The order of the low levels of Li₂H₂⁶⁺ (line, R = 0.8 bohr)

Two electrons move in the continuum around fixed nuclei: Li(1), H(1), H(2) and Li(2) lie on a line in that order, with spacing R, where R = 0.8. In atomic units Ĥ = h₁ + h₂ + 1/r₁₂, with h = −∇²/2 − 3/r_Li(1) − 1/r_H(1) − 1/r_H(2) − 3/r_Li(2). Energies omit the nuclear repulsion, 1/0.8 + 2·3/0.8 + 2·3/1.6 + 9/2.4 = 16.25. The point group is D∞h, of whose rotations about the z axis only multiples of 45° are used to sort the states. Levels are numbered 1¹Σg⁺, 2¹Σg⁺, … in each sector. How much of their order can be proved?

Bounds are rounded outwards (lower ones down, upper ones up). Gaps come from the printed numbers.

The states of h below −2.07 are counted by the eigenvalues above 1 of its Birman–Schwinger kernel. Expanding that in 1540 Sturmians, with a bound on the rest, shows that eigenvalue number 18 is at most 0.957, so there are only 17: 4×σg + 3×σu + 3×πu + πg + δg. Gaussian orbitals |i⟩ approximate those, and 3×σg + πg + 2×σu + δg + 2×πu more allow for correlation. Bounds on their residuals prove h ≥ Σ eᵢ|i⟩⟨i| − 2.07(1 − P), where P projects on all 30. These are the main ones used below, with their radius about the centre of charge, their mean inverse distance from each kind of centre (which shows where they sit) and their e:

orbital | √⟨r²⟩ | ⟨1/r_Li(1)⟩ | ⟨1/r_H(1)⟩ | e
1σg | 1.17 | 1.58 | 1.15 | −7.870
1σu | 1.24 | 1.73 | 1.02 | −7.661
2σg | 1.03 | 1.08 | 1.43 | −5.315
1πu | 1.39 | 0.70 | 0.87 | −4.025
1πg | 1.7 | 0.73 | 0.71 | −3.305
3σg | 2.0 | 0.61 | 0.67 | −3.273
2σu | 1.7 | 0.83 | 0.99 | −3.239

Without repulsion a configuration has its bare energy, the sum of its e. A state with an electron outside P is only known to lie above −7.870 − 2.07 = −9.940, a ceiling on every bound from these orbitals. Bazley's projection restores part of the repulsion: by Cauchy–Schwarz, 1/r₁₂ is at least the operator that is (Q r₁₂ Q)⁻¹ on a set Q of configurations and 0 elsewhere, so that replacement lowers every level. Here Q holds all 900 products, and the true Ĥ in the same space gives upper bounds (22 s). Each gap is relative to the level's distance below the one-electron ion at −7.868.

level | leading configuration (uncertified) | its bare energy | lower | upper | gap
1¹Σg⁺ | (1σg)² 67% | −7.870 − 7.870 = −15.740 | −15.089 | −15.081 | 0.11%
1³Σu⁺ | 1σg 1σu over 99% | −7.870 − 7.661 = −15.531 | −15.051 | −15.046 | 0.070%
1¹Σu⁺ | 1σg 1σu 95% | −7.870 − 7.661 = −15.531 | −14.008 | −13.880 | 2.1%
2¹Σg⁺ | (1σu)² 63% | −7.661 − 7.661 = −15.322 | −13.957 | −13.831 | 2.1%
1³Σg⁺ | 1σg 2σg 99% | −7.870 − 5.315 = −13.185 | −12.439 | −12.425 | 0.31%
2³Σu⁺ | 1σu 2σg 98% | −7.661 − 5.315 = −12.976 | −12.239 | −12.224 | 0.34%
3¹Σg⁺ | 1σg 2σg 92% | −7.870 − 5.315 = −13.185 | −12.164 | −12.081 | 2.0%
2¹Σu⁺ | 1σu 2σg 92% | −7.661 − 5.315 = −12.976 | −12.026 | −11.952 | 1.8%
1³Πu | 1σg 1πu 96% | −7.870 − 4.025 = −11.895 | −11.272 | −11.263 | 0.27%
1¹Πu | 1σg 1πu 93% | −7.870 − 4.025 = −11.895 | −11.219 | −11.201 | 0.54%
1³Πg | 1σu 1πu 91% | −7.661 − 4.025 = −11.686 | −11.081 | −11.073 | 0.25%
1¹Πg | 1σu 1πu 85% | −7.661 − 4.025 = −11.686 | −11.081 | −11.071 | 0.31%
2³Σg⁺ | 1σg 3σg 90% | −7.870 − 3.273 = −11.143 | −10.653 | −10.644 | 0.32%
4¹Σg⁺ | 1σg 3σg 85% | −7.870 − 3.273 = −11.143 | −10.630 | −10.615 | 0.55%
3³Σu⁺ | 1σg 2σu 47% | −7.870 − 3.239 = −11.109 | −10.556 | −10.545 | 0.41%
3¹Σu⁺ | 1σu 3σg 50% | −7.661 − 3.273 = −10.934 | −10.545 | −10.531 | 0.53%
2³Πg | 1σg 1πg 89% | −7.870 − 3.305 = −11.175 | −10.526 | −10.495 | 1.2%
2¹Πg | 1σg 1πg 82% | −7.870 − 3.305 = −11.175 | −10.452 | −10.389 | 2.5%
4³Σu⁺ | 1σu 3σg 53% | −7.661 − 3.273 = −10.934 | −10.348 | −10.319 | 1.2%
2³Πu | 1σu 1πg 93% | −7.661 − 3.305 = −10.966 | −10.346 | −10.319 | 1.1%

The same calculation puts every other level at −10.283 or above, so exactly 7·1 + 3·2 + 6·3 + 4·6 = 55 states lie lower, counting each level's spin and spatial degeneracy. The proved order is 1¹Σg⁺ < 1³Σu⁺ < {1¹Σu⁺, 2¹Σg⁺} < 1³Σg⁺ < 2³Σu⁺ < 3¹Σg⁺ < 2¹Σu⁺ < 1³Πu < 1¹Πu < {1³Πg, 1¹Πg} < 2³Σg⁺ < 4¹Σg⁺ < {3³Σu⁺, 3¹Σu⁺} < 2³Πg < 2¹Πg < {4³Σu⁺, 2³Πu}, with overlapping enclosures in braces. Repulsion puts 2³Σu⁺ below 3¹Σg⁺, although 1σu 2σg starts 0.209 above 1σg 2σg.

Separate Temple–Lehmann bounds with correlated Gaussians narrow 1¹Σg⁺ to [−15.0820447, −15.0820110], 1³Σu⁺ to [−15.04680616, −15.04680018] and 1¹Σu⁺ to [−13.8900116, −13.8899783].

Where one configuration makes up at least half of both a triplet and a singlet of the same symmetry, the best of these enclosures test Hund's rule. The means are those of the pure configuration in each spin:

configuration | levels | ⟨r₁₂⟩ | ⟨1/r₁₂⟩ | singlet − triplet | lower level
1σg 1σu | 1³Σu⁺, 1¹Σu⁺ | 2.20, 0.757 | 0.488, 1.80 | [1.15678858, 1.15682786] | triplet
1σg 2σg | 1³Σg⁺, 3¹Σg⁺ | 1.47, 1.34 | 0.783, 1.15 | [0.261, 0.358] | triplet
1σu 2σg | 2³Σu⁺, 2¹Σu⁺ | 1.60, 1.33 | 0.771, 1.08 | [0.198, 0.287] | triplet
1σg 1πu | 1³Πu, 1¹Πu | 1.74, 1.63 | 0.677, 0.787 | [0.044, 0.071] | triplet
1σu 1πu | 1³Πg, 1¹Πg | 1.75, 1.73 | 0.676, 0.741 | [−0.008, 0.010] | undecided
1σg 3σg | 2³Σg⁺, 4¹Σg⁺ | 2.14, 2.11 | 0.552, 0.623 | [0.014, 0.038] | triplet
1σg 1πg | 2³Πg, 2¹Πg | 1.90, 1.86 | 0.658, 0.754 | [0.043, 0.137] | triplet
1σu 3σg | 4³Σu⁺, 3¹Σu⁺ | 2.17, 2.16 | 0.552, 0.609 | [−0.226, −0.183] | singlet